A Delsarte–Yudin test of the mirrors of the reflection group G(4, 4, 5) as a ground state of 1/(r² + 2) on ℂP⁴

N = 40 pure states of a system with 5 levels act as classical particles. Unit vectors x and y have the distance r = √(1 − |⟨x,y⟩|²). The energy E sums 1/(r² + 2) over all 780 pairs, and E₀ is its minimum. The candidate is the states (|i⟩ + ω|j⟩)/√2 with i < j and ω⁴ = 1.

Bounds are rounded outwards (lower ones down, upper ones up). Unlike other decimals, differences from a bound (also as percentages) use its printed value.

On the same two levels, the other phases give |1 + ω|²/4 = 1/2, 0, 1/2. The 24 states that share one level give 1/4, and the rest are orthogonal.

With t = |⟨x,y⟩|², a pair has f(t) = 1/(3 − t). The zonal polynomials of ℂP⁴ are P₁ = (5t − 1)/4, P₂ = (21t² − 12t + 1)/10, P₃ = (84t³ − 84t² + 21t − 1)/20, P₄ = (330t⁴ − 480t³ + 216t² − 32t + 1)/35, … Decimals are calculated from unrounded values, and then rounded.
t | partners n | f | P₁ | P₂ | P₃ | P₄
0 | 13 | 1/3 | −1/4 | 1/10 | −1/20 | 1/35
1/4 | 24 | 4/11 | 1/16 | −11/160 | 1/64 | 37/4480
1/2 | 2 | 2/5 | 3/8 | 1/40 | −1/20 | −3/280
So E/N = ½ Σ n f = 2287/330. The candidate's structure factors S_k = 1 + Σ n P_k are S₁ = 0, S₂ = 7/10, S₃ = 5/8, S₄ = 867/560, so it's a 1-design. Any configuration's S_k are sums of squares, and for h = Σ c_k P_k,
2E/N = 40c₀ − h(1) + Σ n (f − h) + Σ_(k≥1) c_k S_k.
A bound needs h ≤ f and c₁, c₂, … ≥ 0.

Interpolating f at its own 0, 1/4, 1/4, 1/2, 1/2 gives Newton coefficients 1/3, 4/33, 16/363, 32/1815, 64/9075, and h = 341557/952875 + (14944/136125) P₁ + (232/9075) P₂ + (416/83853) P₃ + (224/299475) P₄. It proves E₀/N ≥ 6.91922, and misses the candidate by (c₂S₂ + c₃S₃ + c₄S₄)/2 ≈ 0.0111.

In an ideal 2-design, the 39 partners would have Σt = 7, Σt² = 5/3. Radau quadrature puts them at 0 and the root of 21t − 5, with weights 9.6, 29.4. The divided differences of f at 0, 5/21, 5/21 are
order 0: 1/3, 21/58, 21/58
order 1: 7/58, 441/3364
order 2: 147/3364
Newton's products expand as
t = 1/5 + (4/5) P₁
t(t − 5/21) = 2/105 + (4/15) P₁ + (10/21) P₂
So h = 904/2523 + (91/841) P₁ + (35/1682) P₂. The slack f − h = (147/3364)t(t − 5/21)²/(3 − t) is nonnegative on [0, 1). Hence E₀/N ≥ (40c₀ − h(1))/2 = (40 × 904/2523 − 2459/5046)/2, and
6.92241 ≤ E₀/N ≤ 6.93031.

These bounds differ by 0.00790, which is 13% of the 0.0595 saved over random positions. Of the slack, 0.1% comes from t = 1/4, 7.6% from t = 1/2 and 92.3% from S₂. The candidate is not a ground state: numerical descent reaches a verified E/N ≤ 6.92264, which is below the candidate's E/N by 0.00766, or 97% of the gap. So 6.92241 ≤ E₀/N ≤ 6.92264.

Lower degrees give 6.913 (degree 1, contacts at 0.179).